A quantum dot of 15 unit cubes in three layers

Layer 1:
· A B ·
· C D ·
E F G ·

Layer 2:
· · · ·
H I J K
L M · ·

Layer 3:
· · · ·
· · N ·
O · · ·

Layers are stacked along z, with x to the right and y up the page. Bound the lowest eigenvalue λ of the continuum −∇² in the union of A to O, with ψ = 0 on its surface. Is the seven-point finite-difference eigenvalue a bound here?

Bounds are rounded outwards (lower ones down, upper ones up). Gaps come from the printed bounds.

Enlarging the dot lowers λ, so the enclosing 4×3×3 box gives λ ≥ π²(1/16 + 1/9 + 1/9) ≥ 2.810. The ball of the same volume 15, with a radius just under 1.5300, lies lower too (Faber–Krahn), so λ ≥ π²/1.5300² ≥ 4.216. Along a wall-to-wall chord of length ℓ, the kinetic energy is at least π²/ℓ² per unit probability. Summed over the axis-parallel chords through a point, 1/ℓ² is 1/9 + 1/9 + 1/4 = 17/36 in D and F; 1/16 + 1/4 + 1/4 = 9/16 in I; 1/9 + 1/4 + 1/4 = 11/18 in C and L; 1/4 + 1/4 + 1/4 = 3/4 in M; 1/16 + 1/9 + 1 = 169/144 in J; 1/9 + 1/9 + 1 = 11/9 in E and G; and no less in A, B, H, K, N and O. So λ ≥ 17π²/36 ≥ 4.660.

A plane section, which costs at least its own lowest level (certified separately), can replace two of the chords. Each cube then pays for its section and for the chord normal to it.

normal | sections and their lower bounds | a cheapest cube | λ ≥
x | ACFIM 4.69; BDGJN 8.00; EHLO 8.10; K 19.73 | I: 4.69 + π²/16 | 5.30
y | CDHIJKN 4.14; EFGLMO 4.48; AB 12.33 | C: 4.14 + π²/9 | 5.23
z | ABCDEFG 3.47; HIJKLM 4.69; N, O 19.73 | D: 3.47 + π²/9 | 4.56

The inscribed 2×3×1 box ABCDFG gives λ ≤ 49π²/36 ≤ 13.44. A better trial state mixes the normalized ground states of four boxes, each extended by zero: u₁ on ABCDFG (2×3×1, level 13.44), u₂ on CDIJ (2×1×2, level 14.81), u₃ on CFIM (1×2×2, level 14.81) and u₄ on HILM (2×2×1, level 14.81). Where they overlap, (∫uᵢuⱼ, ∫∇uᵢ·∇uⱼ) is (0.429, 2.60) for u₁u₂; (0.291, 1.77) for u₁u₃; (0.360, 2.67) for u₂u₃ and u₃u₄; (0.114, 0.283) for u₂u₄. These are rounded to the safe side, and ψ = 10u₁ + 8u₂ + 7u₃ + 4u₄ has ∫ψ² ≥ 406.156 and ∫|∇ψ|² ≤ 4384.962, so λ ≤ 10.80.

Hersch's method gives each shared face its own number p, and adds p∫ψ² over that face to the energy on one side and −p∫ψ² on the other, which changes nothing in total. Each cube then separates into intervals with these Robin coefficients at their ends (∞ at walls), and λ is at least the lowest cube's level. The table gives each interval's two coefficients and its ground state, with rounded constants and coordinates measured within the cube, and adds up the exact levels, each rounded down.

cube | x ends: ground state | y | z | level ≥
A | (∞, 0.2): sin(1.69x) | (−2.3, ∞): sinh(2.25(1−y)) | (∞, ∞): sin(πz) | 2.85 − 5.06 + 9.86 = 7.65
B | (−0.2, ∞): sin(1.43(1−x)) | (−2.1, ∞): sinh(2.03(1−y)) | (∞, ∞): sin(πz) | 2.05 − 4.12 + 9.86 = 7.79
C | (∞, 0.8): sin(1.96x) | (−0.1, 2.3): sin(1.05(1−y) + 0.43) | (∞, 0.1): sin(1.63z) | 3.83 + 1.09 + 2.66 = 7.58
D | (−0.8, ∞): sin(0.759(1−x)) | (1.3, 2.1): cos(1.60y − 0.68) | (∞, 1.3): sin(2.12z) | 0.57 + 2.56 + 4.49 = 7.62
E | (∞, −1.6): sinh(1.43x) | (∞, ∞): sin(πy) | (∞, −1): z | −2.04 + 9.86 = 7.82
F | (1.6, 1.4): cos(1.54x − 0.80) | (∞, 0.1): sin(1.63y) | (∞, 0.1): sin(1.63z) | 2.37 + 2.66 + 2.66 = 7.69
G | (−1.4, ∞): sinh(1.14(1−x)) | (∞, −1.3): sinh(0.978y) | (∞, ∞): sin(πz) | −1.31 − 0.96 + 9.86 = 7.59
H | (∞, −1.5): sinh(1.29x) | (−1.1, ∞): sinh(0.553(1−y)) | (∞, ∞): sin(πz) | −1.66 − 0.31 + 9.86 = 7.89
I | (1.5, 1.1): cos(1.45x − 0.80) | (0.4, ∞): sin(1.79(1−y)) | (−0.1, ∞): sin(1.50(1−z)) | 2.10 + 3.20 + 2.26 = 7.56
J | (−1.1, 3.4): sinh(0.913(1−x) + 0.28) | (∞, ∞): sin(πy) | (−1.3, 3.4): sinh(1.19(1−z) + 0.37) | −0.84 + 9.86 − 1.42 = 7.60
K | (−3.4, ∞): sinh(3.39(1−x)) | (∞, ∞): sin(πy) | (∞, ∞): sin(πz) | −11.51 + 9.86 + 9.86 = 8.21
L | (∞, −0.8): sin(0.759x) | (∞, 1.1): sin(2.06y) | (1, 3.4): sin(1.66(1−z) + 0.45) | 0.57 + 4.24 + 2.75 = 7.56
M | (0.8, ∞): sin(1.96(1−x)) | (∞, −0.4): sin(1.26y) | (−0.1, ∞): sin(1.50(1−z)) | 3.83 + 1.59 + 2.26 = 7.68
N | (∞, ∞): sin(πx) | (∞, ∞): sin(πy) | (−3.4, ∞): sinh(3.39(1−z)) | 9.86 + 9.86 − 11.51 = 8.21
O | (∞, ∞): sin(πx) | (∞, ∞): sin(πy) | (−3.4, ∞): sinh(3.39(1−z)) | 9.86 + 9.86 − 11.51 = 8.21

Hence λ ≥ 7.56, set by I and L, which beats the planes' 5.30. Subdividing tightens this. Each row below uses the optimal p on its grid for the lower bound, and Rayleigh–Ritz with piecewise triquadratic functions for the upper one. Graded parts grow as 1:3:5 from both ends.

parts per side | numbers p | functions | lower | upper | gap/upper | time
1 | 20 | 41 | 7.65 | 9.20 | 17% | 7 ms
2 equal | 260 | 603 | 8.04 | 8.96 | 10% | 30 ms
4 equal | 2480 | 6167 | 8.41 | 8.86 | 5.1% | 0.4 s
4 graded | 2480 | 6167 | 8.52 | 8.83 | 3.5% | 0.4 s
6 graded | 8820 | 22451 | 8.65 | 8.82 | 1.9% | 5.4 s

On a box, the seven-point Laplacian always underestimates λ. On this region it gives, in floating point:

spacing | inner points | eigenvalue | verdict
1/2 | 41 | 9.43 | too high
1/3 | 212 | 9.34 | too high
1/4 | 603 | 9.22 | too high
1/6 | 2405 | 9.07 | too high
1/8 | 6167 | 9.00 | too high

So it is not a lower bound here.